A Delsarte–Yudin test of an eigenspace embedding of the Johnson graph J(9, 4) as a ground state of 1/r² on S⁴¹

N = 126 classical particles lie on the unit sphere in ℝ⁴², and r is the chord between two. The energy E sums 1/r² over all 7875 pairs, and E₀ is its minimum. The candidate is the vertices of the Johnson graph J(9, 4), which is distance-regular with intersection array {20, 12, 6, 2; 1, 4, 9, 16}, projected on the eigenspace −4 of its adjacency matrix and normalized.

Bounds are rounded outwards (lower ones down, upper ones up). Unlike other decimals, differences from a bound (also as percentages) use its printed value.

A vertex has 20, 60, 40, 5 others at graph distances 1, 2, 3, 4. The eigenvalue equation for the inner products t_i at distance i reads 20t₁ = −4, 1 + 7t₁ + 12t₂ = −4t₁, 4t₁ + 10t₂ + 6t₃ = −4t₂, 9t₂ + 9t₃ + 2t₄ = −4t₃, so they are −1/5, 1/10, −1/10, 1/5. Their squares sum to 3 over all vertices, which confirms the dimension 126/3 = 42.

With t = x·y = 1 − r²/2, a pair has f(t) = 1/(2 − 2t). The zonal polynomials of S⁴¹ are P₁ = t, P₂ = (42t² − 1)/41, P₃ = (44t³ − 3t)/41, P₄ = (2024t⁴ − 264t² + 3)/1763, … Decimals are calculated from unrounded values, and then rounded.
t | partners n | f | P₂ | P₃ | P₄
−1/5 | 20 | 5/12 | 17/1025 | 31/5125 | −2701/1101875
−1/10 | 40 | 5/11 | −29/2050 | 32/5125 | 703/2203750
1/10 | 60 | 5/9 | −29/2050 | −32/5125 | 703/2203750
1/5 | 5 | 5/8 | 17/1025 | −31/5125 | −2701/1101875
So E/N = ½ Σ n f = 16625/528. The candidate's structure factors S_k = 1 + Σ n P_k are S₁ = 0, S₂ = 0, S₃ = 198/205, S₄ = 8556/8815, so it's a 2-design. Any configuration's S_k are sums of squares, and for h = Σ c_k P_k,
2E/N = 126c₀ − h(1) + Σ n (f − h) + Σ_(k≥1) c_k S_k.
A bound needs h ≤ f and c₁, c₂, … ≥ 0.

Interpolating f at its own −1/5, −1/5, −1/10, −1/10, 1/10, 1/10, 1/5, 1/5 gives Newton coefficients 5/12, 25/72, 125/396, 625/2178, 3125/9801, 31250/88209, 78125/176418, 390625/705672, and h = 0.512812 + 0.538383 P₁ + 0.562565 P₂ + 0.58521 P₃ + 0.578602 P₄ + 0.576284 P₅ + 0.397789 P₆ + 0.35189 P₇. It proves E₀/N ≥ 30.255, and misses the candidate by (c₃S₃ + c₄S₄ + c₅S₅ + c₆S₆ + c₇S₇)/2 ≈ 1.23.

In an ideal 3-design, the 125 partners would have Σt = −1, Σt² = 2, Σt³ = −1. Gauss quadrature puts them at the roots of 83t² + 41t − 1, that is at −0.5173, 0.0233, with weights 7.24, 117.76. Let h touch f nearby. The divided differences of f at −1/2, −1/2, 0, 0 are
order 0: 1/3, 1/3, 1/2, 1/2
order 1: 2/9, 1/3, 1/2
order 2: 2/9, 1/3
order 3: 2/9
Newton's products expand as
t + 1/2 = 1/2 + P₁
(t + 1/2)² = 23/84 + P₁ + (41/42) P₂
(t + 1/2)²t = 1/42 + (7/22) P₁ + (41/42) P₂ + (41/44) P₃
So h = 193/378 + (17/33) P₁ + (82/189) P₂ + (41/198) P₃. The slack f − h = (2/9)(t + 1/2)²t²/(1 − t) is nonnegative on [−1, 1). Hence E₀/N ≥ (126c₀ − h(1))/2 = (126 × 193/378 − 5/3)/2, and
31.333 ≤ E₀/N ≤ 31.487.

These bounds differ by 0.154, which is 27% of the 0.565 saved over random positions. Of the slack, 4.3% comes from t = −1/5, 4.2% from t = −1/10, 17.4% from t = 1/10, 8.9% from t = 1/5 and 65.2% from S₃.

Lower degrees give 31.00 (degree 1, contacts at −0.008) and 31.25 (degree 2, contacts at −1, 0.008).